Frustrating spins 1 on a triangle of triangles

All 9 sites have spin s = 1. H = Σ J Sᵢ·Sⱼ over 12 bonds:
J = 3 on 3–4, 6–7
J = 1 on 1–2, 2–3, 4–5, 5–6, 7–8, 8–9
J = x on 1–3, 1–9, 4–6, 7–9
As x rises from 0, bound the first point x* at which the ground state's total spin changes.

Bounds are rounded outwards (lower ones down, upper ones up), and the intercepts and slopes of the states' lines are rounded up. Percentages come from the printed bounds.

Write H = A + xB. For x ≤ 0, Lieb–Mattis applies to the sublattices {1,3,5,7,9} and {2,4,6,8}, of spins 5×1 = 5 and 4×1 = 4, so S = 1. Let E be the lowest energy with S = 1, and F that of the other 9 sectors. Certified diagonalization (0.7 s) gives, at x = 0:
S | multiplets | energy ≥ | slope ⟨B⟩ ≤
0 | 232 | −17.393 | 0.261
1 | 603 | −17.885 | 2.182
2 | 750 | −16.734 | 2.391
3 | 672 | −15.318 | 1.987
4 | 468 | −13.237 | 2.132
The 5 sectors left out have energy ≥ −10.947.

Split B into solvable pieces, with S(…) summing spins:
  0.5 S₁·S(3,9) ≥ −0.5×1×(2 + 1) = −1.5; likewise S₉·S(1,7)
  0.5 S₁·S₃ ≥ −0.5×1×(1 + 1) = −1; likewise S₇·S₉
  S₄·S₆ ≥ −1×(1 + 1) = −2
Pairs in several pieces get their full J: 2×0.5 = 1 on 1–3, 1–9 (and pairs equivalent by symmetry). So B ≥ −2×1.5 − 2×1 − 2 = −7. By Weyl, F ≥ −17.393 − 7x while E's state at x = 0 gives E ≤ −17.884 + 2.182x, so x* ≥ 0.491/9.182 ≥ 0.0534.

E and F are concave, so they lie above their chords and below their states' lines ⟨A⟩ + x⟨B⟩. The spin holds while one of E's lines is under F's chords, and has changed once one of F's lines is under E's chords. A coarse scan first finds the spin changed at x = 0.5, so start there.
x = 0.5: E ≥ −17.251 with line −17.311 + 0.123x, and F ≥ −17.45 (S = 0) with line −17.193 − 0.51x.
  −17.884 + 2.182x minus F's chord is −0.491 at 0 and 0.657 at 0.5, so x* ≥ 0.5×0.491/1.148 ≥ 0.21.
  −17.193 − 0.51x minus E's chord is 0.692 at 0 and −0.197 at 0.5, so x* ≤ 0.5×0.692/0.889 ≤ 0.39.
x = 0.3: E ≥ −17.375 with line −17.706 + 1.11x, and F ≥ −17.381 (S = 0) with line −17.325 − 0.183x.
  −17.706 + 1.11x minus F's chord is −0.313 at 0 and 0.008 at 0.3, so x* ≥ 0.3×0.313/0.321 ≥ 0.2925.
  −17.325 − 0.183x minus E's chord is 0.56 at 0 and −0.0049 at 0.3, so x* ≤ 0.3×0.56/0.5649 ≤ 0.2974.
x = 0.295: E ≥ −17.3799 with line −17.7139 + 1.1326x, and F ≥ −17.3797 (S = 0) with line −17.3276 − 0.176x.
  [0, 0.295] is safe: at worst, at 0.295, −17.37978 < −17.37970.
  −17.7139 + 1.1326x minus F's chord is −0.000083 at 0.295 and 0.00688 at 0.3, so x* ≥ 0.295 + 0.005×0.000083/0.006963 ≥ 0.2950.
  −17.3276 − 0.176x minus E's chord is 0.00038 at 0.295 and −0.0054 at 0.3, so x* ≤ 0.295 + 0.005×0.00038/0.00578 ≤ 0.2954.

So 0.2950 ≤ x* ≤ 0.2954. The width is 0.14% of the lower end, and Weyl's bound reached 18% of that end. To first order in x, S = 0 would cross at (−17.393 + 17.885)/(2.182 − 0.261) ≈ 0.256. Classical spins start to cant near 0.118. Further diagonalization finds a ground state with S = 0 at x = 0.296, 0.5, 1, 1.5, 2, 3 and 5; S = 1 at x = 10.